The Ising ferromagnet in a field on a two-dimensional net with coordination 4 and 5, from its Lee–Yang zeros

The infinite net has sites A, B and C in each cell (r₁,r₂). The bonds are A–B, A–B(1,0), A–C, A–C(1,−1), B–B(0,1), B–C, C–C(0,1) and their translates, where a bare letter means cell 0. Relative to all spins up, each bond of unlike spins has weight u = e^(−2βJ) = 1/2, and each down spin z = e^(−2βh) = 1/2. Bound p = lim (ln Z)/N per site.

Bounds are rounded outwards (lower ones down, upper ones up), and the table's gaps come from the printed numbers.

By Lee and Yang all zeros lie at z = e^(iθ), so p is the mean of g(x) = ½ ln(1/4 + (1/2)x) over x = 2 − 2cos θ in [0, 4], and g's derivatives alternate in sign. The cluster expansion p = Σ bₖzᵏ gives cₖ = ⟨cos kθ⟩ = −k bₖ, and then ⟨x⟩ = 2 − 2c₁, ⟨x²⟩ = 6 − 8c₁ + 2c₂, and so on.

A cell has one site of coordination 4 and two sites of coordination 5, seven bonds, one triangle and three four-rings. Expanding the density of down spins on Weitz's tree of self-avoiding walks gives, per cell of three sites:
3b₁ = u⁴ + 2u⁵, so c₁ = −1/24
3b₂ = 4u⁷ + (5/2)u⁸ − 4u⁹ − 4u¹⁰, so c₂ = −5/256
3b₃ = u⁸ + 2u⁹ + 15u¹⁰ − 2u¹¹ − (110/3)u¹² − 12u¹³ + 21u¹⁴ + (38/3)u¹⁵, so c₃ ≈ −0.01274
3b₄ = 2u¹⁰ + 8u¹¹ + 21u¹² + 36u¹³ − 92u¹⁴ − 204u¹⁵ + (313/4)u¹⁶ + 276u¹⁷ + 38u¹⁸ − 116u¹⁹ − 48u²⁰, so c₄ ≈ −0.008957
3b₅ = 2u¹¹ + 4u¹² + 26u¹³ + 42u¹⁴ + 72u¹⁵ − 72u¹⁶ − 812u¹⁷ − 593u¹⁸ + 1664u¹⁹ + (9296/5)u²⁰ − 1142u²¹ − 1893u²² − 10u²³ + 653u²⁴ + (1002/5)u²⁵, so c₅ ≈ −0.007211
3b₆ = 3u¹² + 4u¹³ + 23u¹⁴ + 44u¹⁵ + (301/2)u¹⁶ + 104u¹⁷ − 244u¹⁸ − 1648u¹⁹ − (8127/2)u²⁰ + (7468/3)u²¹ + 15311u²² + 4104u²³ − (64109/3)u²⁴ − 13596u²⁵ + 12326u²⁶ + (36632/3)u²⁷ − (2495/2)u²⁸ − 3712u²⁹ − (2668/3)u³⁰, so c₆ ≈ −0.006036
The next cₖ are about −0.00510, −0.00434, −0.00383.

For k = 0, 1, …, the moments mₖ = ⟨xᵏ⟩ begin 1, 25/12, 2417/384, 258553/12288, 7250783/98304, then about 265.794. The means of (4 − x)xᵏ begin 23/12, 261/128, 16941/4096, 340971/32768, then about 29.2411. These means, and the rules and series below, use the unrounded cₖ.

A Gauss, Radau or Lobatto rule replaces the spectrum by a few weighted nodes with the same moments up to order K, fixing none, one or both ends of x's range as nodes. The others are the roots of a polynomial that is orthogonal under the weight which vanishes at those ends. The rule integrates a Hermite interpolant of g, whose remainder has one sign, so rules with a node at 0 give lower bounds and the others upper bounds.
K = 1: Lobatto gives (23/48) g(0) + (25/48) g(4) ≈ −0.332 + 0.211, so p ≥ −0.121.
   Gauss gives g(25/12), so p ≤ 0.128.
K = 2: Radau gives 0.3104 g(0) + 0.6896 g(2417/800) ≈ −0.2152 + 0.1950, so p ≥ −0.021.
   Radau gives 0.6528 g(783/736) + 0.3472 g(4) ≈ −0.080 + 0.141, so p ≤ 0.061.
K = 3: Lobatto gives 0.2278 g(0) + 0.5099 g(2.028) + 0.2623 g(4) ≈ −0.158 + 0.060 + 0.106, so p ≥ 0.008.
   Gauss, from the roots of 72032x² − 292259x + 155484, gives 0.4805 g(0.6298) + 0.5195 g(3.428) ≈ −0.1372 + 0.1753, so p ≤ 0.039.
K = 4: Radau, from the roots of x² − 5.0325x + 5.1046, gives 0.1792 g(0) + 0.4023 g(1.409) + 0.4185 g(3.624) ≈ −0.1242 − 0.0094 + 0.1514, so p ≥ 0.017.
   Radau, from the roots of x² − 3.05358x + 1.09067, gives 0.3782 g(0.4130) + 0.4119 g(2.641) + 0.2099 g(4) ≈ −0.148 + 0.093 + 0.085, so p ≤ 0.030.

Gaps are relative to the last row's midpoint, p ≈ 0.0240.
K | p ≥ | p ≤ | gap/p
5 | 0.0214 | 0.0265 | 21%
6 | 0.0229 | 0.0251 | 9.2%
7 | 0.02354 | 0.02448 | 3.9%
8 | 0.02380 | 0.02422 | 1.8%
9 | 0.02392 | 0.02411 | 0.79%
These rules and 9 exact moments took 1 s. Up to K = 2 the lower rules don't beat the trivial p ≥ 0. The cluster expansion begins 1/48 + 5/2048 + 313/589824 + 587/4194304 ≈ 0.02395. Over a range of z, until the bounds grow wide, K = 8 gives:
z | p ≥ | p ≤
1/10 | 0.004268 | 0.004269
1/4 | 0.011103 | 0.011105
1/2 | 0.02380 | 0.02422

The magnetization is M = ⟨(3/4)/(1/4 + (1/2)x)⟩. That function's derivatives have the opposite signs, so the K = 9 rules swap sides and give 0.9416 ≤ M ≤ 0.9454. Using only |cₖ| ≤ 1 beyond order 9 would leave a gap of 0.00036 in p, 1.9 times the one in the row K = 9.